Stretching zero-point energy of 1,2-disiletane

Consider the 8 bonds to hydrogen of 1,2-disiletane (SMILES C1C[SiH2][SiH2]1), in one puckered conformation, leaving out all other motion: 1 and 2 are Si–H (1.495 Å, a = 1.48 Å⁻¹); 3 and 4 are Si–H (1.494 Å, a = 1.48 Å⁻¹); 5 and 6 are C–H (1.104 Å, a = 1.95 Å⁻¹); 7 and 8 are C–H (1.102 Å, a = 1.96 Å⁻¹). With Δrᵢ a bond's extension and aᵢ its Morse parameter, let xᵢ = aᵢΔrᵢ ∈ ℝ, pᵢ = −i∂/∂xᵢ and yᵢ = 1 − exp(−xᵢ). Wilson's kinetic matrix and B3LYP/def2-SVP force constants, rounded and without couplings under 0.4%, give symmetric matrices g and f. In cm⁻¹, H = p·gp + y·fy, with

p·gp = 38(p₁² + p₂² + p₃² + p₄²) + 68.9(p₅² + p₆²) + 69.7(p₇² + p₈²) − 0.84(p₁p₃ + p₂p₄) − 3.1(p₅p₇ + p₆p₈),
y·fy = 32000(y₁² + y₂²) + 32200(y₃² + y₄²) + 34200(y₅² + y₆² + y₇² + y₈²) + 440(y₁y₃ + y₂y₄) + 400(y₅y₇ + y₆y₈).

Bound its lowest eigenvalue E. All claims are about this model, not about experiment.

Bounds, including any figure marked "at least", are rounded outwards (lower ones down, upper ones up); within lower bounds, ε and d·η/2 are rounded up, and the bonds' energies down. The percentages below come from the printed numbers.

Uncoupled, each bond would be a Morse oscillator with energy √(gᵢᵢfᵢᵢ) − gᵢᵢ/4, in all 2·1093.2239 + 2·1096.6645 + 2·1517.8255 + 2·1526.5115 = 10468.4508. Since |2gᵢⱼpᵢpⱼ| ≤ ε(gᵢᵢpᵢ² + gⱼⱼpⱼ²) for ε = |gᵢⱼ|/√(gᵢᵢgⱼⱼ), and likewise for f, paying for the cross terms leaves the shares (0.988, 0.988, 0.988, 0.988, 0.977, 0.977, 0.977, 0.977) of the gᵢᵢ and (0.993, 0.993, 0.993, 0.993, 0.994, 0.994, 0.994, 0.994) of the fᵢᵢ. So E ≥ 2·1082.85 + 2·1086.26 + 2·1495.9 + 2·1504.46 = 10338.94, and with one quantum in bond 1 the next level is at least 12448.34.

Completing a square with any vector field F(x) gives p·gp ≥ div F − F·g⁻¹F. Take F = N(y − η) for a matrix N with diagonal d, so that div F = Σdᵢ(1 − yᵢ), and put η = f⁻¹d/2. What remains is a quadratic form, and

E ≥ tr N − d·η/2 whenever f − Nᵀg⁻¹N ⪰ 0.

For N = diag(1100.3, 1100.3, 1103.8, 1103.8, 1522.2, 1522.2, 1531, 1531) that matrix has the pivots 137, 137, 3.56, 3.56, 553, 553, 2.13, 2.13, and E ≥ 10514.6 − 105.33. The choice N = √(gf) makes the matrix vanish. Its trace is half the sum of the harmonic frequencies 2203.0, 2203.0, 2214.6, 2214.6, 3051.7, 3051.7, 3105.6, 3105.6, which before their rounding is at least 10574.9610. It has d = (1102.68, 1102.68, 1106.12, 1106.12, 1534.90, 1534.90, 1543.78, 1543.78) and η = (0.0171, 0.0171, 0.0171, 0.0171, 0.0223, 0.0223, 0.0224, 0.0224), whose unrounded values give d·η/2 ≤ 106.6217.

From above, take the product of exp(−bᵢ(1 − mᵢ)xᵢ + bᵢyᵢ), with b = (29.02, 29.02, 29.11, 29.11, 22.28, 22.28, 22.15, 22.15) and means ⟨y⟩ = m = (0.0171, 0.0171, 0.0171, 0.0171, 0.0223, 0.0223, 0.0224, 0.0224). Its energy is 5181.299 (kinetic) + 5181.276 (variances) + 106.537 (m·fm). Ritz's method multiplies it by polynomials in y. Each distance below is to the best opposite bound, 10468.344943 or 10468.344944, relative to the anharmonic correction 106.6217.

method | bound | distance | time
N diagonal | ≥ 10409.27 | 55% | 30 ms
N on bonds that meet (16 entries) | ≥ 10468.3393 | 0.0053% | 30 ms
N full (64 entries) | ≥ 10468.3393 | 0.0053% | 10 ms
degree 0 (1 function) | ≤ 10469.12 | 0.73% | 40 ms
degree 2 (45 functions) | ≤ 10468.357 | 0.011% | 50 ms
degree 4 (495 functions) | ≤ 10468.344955 | 1.1×10⁻⁵% | 90 ms
degree 6 (3003 functions) | ≤ 10468.344944 | 9.4×10⁻⁷% | 600 ms

Temple's inequality, with the variance 0.0007648 at degree 6 and the next level's bound 12448.34, gives E ≥ 10468.344943. That beats the full N. So 10468.344943 ≤ E ≤ 10468.344944 for 1,2-disiletane, and the uncoupled value is too high by at least 0.10.

Forcing some entries of N to zero, and maximizing its trace again, shows what the 5 kinds of pair with the largest |NᵢⱼNⱼᵢ| are worth; the loss is the fall in the lower bound. Couplings are relative to the geometric mean of the diagonal, and the correlation of the y's is the Ritz state's.

pairs | bonds | in g | in f | correlation | loss
(5,7) (6,8) | C–H, C–H | −0.022 | 0.006 | −0.014 | 50
(1,3) (2,4) | Si–H, Si–H | −0.011 | 0.007 | −0.009 | 9.1
(1,2) | Si–H, Si–H | 0 | 0 | 0.000 | <0.3
(1,4) (2,3) | Si–H, Si–H | 0 | 0 | 0.000 | <0.3
(1,5) (2,6) | Si–H, C–H | 0 | 0 | 0.000 | <0.3

For other masses, recalculate the full N, and the Ritz value at degree 6 with b and m adapted to the new g. A deuteron on bond 1 makes g₁₁ = 19.69 and 10163.907 ≤ E ≤ 10163.913. A deuteron on bond 3 makes g₃₃ = 19.69 and 10162.943 ≤ E ≤ 10162.949. A deuteron on bond 5 makes g₅₅ = 37.12 and 10067.780 ≤ E ≤ 10067.787. A deuteron on bond 7 makes g₇₇ = 37.6 and 10066.236 ≤ E ≤ 10066.243. In this model deuterium therefore prefers bond 7 (C–H), by at least 1.5 cm⁻¹.

Gaps and ratios use the printed bounds unless stated. Intermediate decimals and uncertified values are each rounded from full precision. The final lower bound is from Temple's inequality.